Two qubits with antisymmetric exchange, and two modes with transverse and rotating-wave coupling

With Pauli matrices X, Y, Z and untruncated oscillators a and b, in units of a's quantum,
H = 0.25(Z₁ + Z₂) + 0.25(X₁Z₂ − Z₁X₂) + a†a + b†b + 0.4(X₁ + X₂)(a + a†) + [(0.5X₁ − 0.5iY₁)b† + h.c.].
Bound the ground energy E from below, by sums of squares and by constraints on the ground state's moments.

Bounds are rounded outwards (lower ones down, upper ones up). Gaps and percentages come from the printed numbers, unless stated otherwise.

H is real. A Ritz state with up to 10 quanta gives E ≤ −1.23594864, which is S ≈ 0.529 below the uncoupled level at −0.707. Dropping the squares A†A with A = 0.4(X₁ + X₂) + a and A†A with A = 0.5X₁ − 0.5iY₁ + b leaves −0.82 − 0.25(Z₁ − Z₂) − 0.32X₁X₂ + 0.25(X₁Z₂ − Z₁X₂), so E ≥ −1.5962, a gap of 0.68 S.

Any other squares A†A may be dropped too, if what remains acts on the qubits alone. Letting A combine a, a†, b, b† and qubit operators of the same symmetry gives −1.3160, closing 78% of that gap. Further terms in A, the best pair first, with the runners-up in brackets:
Z₁b and Z₁b†: −1.2476, 97% closed (in their place, the pair with Z₁a would reach about −1.2837 and that with Z₁Z₂b −1.2860).
iY₁X₂a and iY₁X₂a†: −1.2450, 97% closed (in their place, the pair with X₁X₂a would reach about −1.2452 and that with Z₂a −1.2452).
X₁X₂b and X₁X₂b†: −1.2435, 98% closed (in their place, the pair with iY₁X₂b would reach about −1.2435 and that with Z₂a −1.2436).
iY₁a and iY₁a†: −1.2420, 98% closed (in their place, the pair with Z₂a would reach about −1.2421 and that with iX₁Y₂b −1.2423).
Z₁X₂a and Z₁X₂a†: −1.2399, 99% closed (in their place, the pair with Z₁a would reach about −1.2402 and that with Y₁Y₂b −1.2404).

Pruned and rounded, such a certificate is H = R + Σ Qᵢⱼvᵢ†vⱼ, with Q positive semidefinite and given by its lower triangle:
v = (X₁, iY₁, X₂, Z₂, X₁X₂, iX₁Y₂, a, a†, b, Z₁b, Z₁b†),
Q = [0.342; −0.125, 0.272; 0.129, −0.013, 0.175; 0.088, 0.047, −0.039, 0.112; 0.022, 0.125, −0.034, 0.098, 0.119; −0.131, −0.047, −0.01, −0.107, −0.099, 0.122; 0.33, 0.004, 0.407, −0.056, −0.045, −0.059, 0.967; 0.07, 0.004, −0.007, 0.056, 0.045, −0.059, 0, 0.033; 0, 0, 0, 0, 0, 0, 0, 0, 0.001; −0.415, 0.428, −0.021, −0.078, 0.082, 0.09, −0.041, −0.08, 0, 0.923; 0.085, 0.072, 0.021, 0.078, 0.082, −0.09, 0.08, 0.041, 0, 0, 0.076].
Expanding reproduces H's terms with oscillators, for example:
X₁a: 0.33 + 0.07 = 0.4
X₂a: 0.407 − 0.007 = 0.4
X₁b: 0.428 + 0.072 = 0.5
iY₁b: 0.415 + 0.085 = 0.5
a†a: 0.967 + 0.033 = 1
b†b: 0.001 + 0.923 + 0.076 = 1
iY₁a: −0.004 + 0.004 = 0
Z₂a: −0.056 + 0.056 = 0
X₁X₂a: −0.045 + 0.045 = 0
iX₁Y₂a: 0.059 − 0.059 = 0
What remains is R = −1.251 + 0.068X₁ − 0.044X₂ + 0.052Z₂ − 0.044X₁X₂ + 0.054X₁Z₂, whose lowest eigenvalue gives E ≥ −1.321. This short version closes 76% of the first gap.

Allowing every A that is linear in the oscillators is the same as minimizing ⟨H⟩ over moments of degree 2 with all ⟨A†A⟩ ≥ 0, and gives −1.23623. An eigenstate also has ⟨[H, O]⟩ = 0, which that optimum violates. Of the most violated cases, these four gain most, with shares from unrounded bounds:
[H, X₁a] = −0.4 − 0.4X₁X₂ − X₁a + 0.5iY₁a − 0.5iY₁X₂a + Z₁ab − Z₁b†a has the mean 0.0016. Imposed alone, it closes under 1% of what is left.
[H, X₂a] = −0.4 − 0.4X₁X₂ − X₂a + 0.5iY₂a + 0.5iX₁Y₂a has the mean 0.0015. Imposed alone, it closes under 1% of what is left.
[H, X₁Z₂b] = −0.5Z₂ − 0.5Z₁Z₂ − X₁Z₂b + 0.5iY₁Z₂b − 0.8i(X₁Y₂ab + X₁Y₂a†b) + Z₁Z₂b² − Z₁Z₂b†b has the mean 0.0013. Imposed alone, it closes under 1% of what is left.
[H, Z₂a] = −0.4iY₂ − 0.4X₁Z₂ − Z₂a + 0.5iZ₁Y₂a − 0.8i(Y₂a² + Y₂a†a) has the mean −7.5e-4. Imposed alone, it closes under 1% of what is left.
A ground state has ⟨O†[H, O]⟩ ≥ 0 as well, since O cannot lower its energy. The cases that limit the fourth moments are
O = a²: ⟨0.8(X₁a†²a + X₂a†²a) + 2a†²a²⟩ ≤ 0.
O = ab: ⟨0.5X₁a†b†a − 0.5iY₁a†b†a + 0.4(X₁a†b†b + X₂a†b†b) + 2a†b†ab⟩ ≤ 0.
O = b²: ⟨X₁b†²b − iY₁b†²b + 2b†²b²⟩ ≤ 0.

In the table O runs over the products whose commutator fits the degree, and ⟨Oᵢ†[H, Oⱼ]⟩ is a positive matrix.
constraints | moments | lower bound | gap/S | time
degree 2: squares | 125 | −1.23623 | 5.3e-4 | 30 ms
and [H, O] | 125 | −1.23608 | 2.5e-4 | 40 ms
and O†[H, O] | 125 | −1.23608 | 2.5e-4 | 80 ms
degree 4: squares alone | 571 | −1.23623 | 5.3e-4 | 0.9 s
and O†[H, O] for O = a², ab, b² | 571 | −1.235977 | 5.4e-5 | 0.8 s
and [H, O] | 571 | −1.235961 | 2.3e-5 | 1 s
and O†[H, O] | 571 | −1.23594866 | 3.8e-8 | 3 s
Squares of degree 4 alone gain nothing, as their quartic terms cannot cancel. The solver's residuals are bounded with the ground state's ‖aᵏψ‖ ≤ 0.8ᵏ and ‖bᵏψ‖ ≤ 1, which follow from taking those powers for O. Maximizing ⟨H⟩ under the last row's constraints gives E ≤ −1.2359474 with no trial state.

With ⟨H⟩ held below the Ritz bound, the sixth row encloses these moments of the equal mixture of ground states:
moment | first row's optimum (uncertified) | proved
⟨Z₁⟩ | 0.089 | [0.0898, 0.0903]
⟨Z₂⟩ | −0.715 | [−0.7155, −0.7151]
⟨X₁Z₂⟩ | −0.671 | [−0.6715, −0.6708]
⟨Z₁X₂⟩ | 0.217 | [0.2154, 0.2159]
⟨X₁a⟩ | −0.528 | [−0.5274, −0.5272]
⟨X₂a⟩ | −0.469 | [−0.4681, −0.4679]
⟨X₁b⟩ | −0.451 | [−0.4514, −0.4511]
⟨iY₁b⟩ | −0.234 | [−0.2343, −0.2339]
⟨a²⟩ | 0.399 | [0.3981, 0.3982]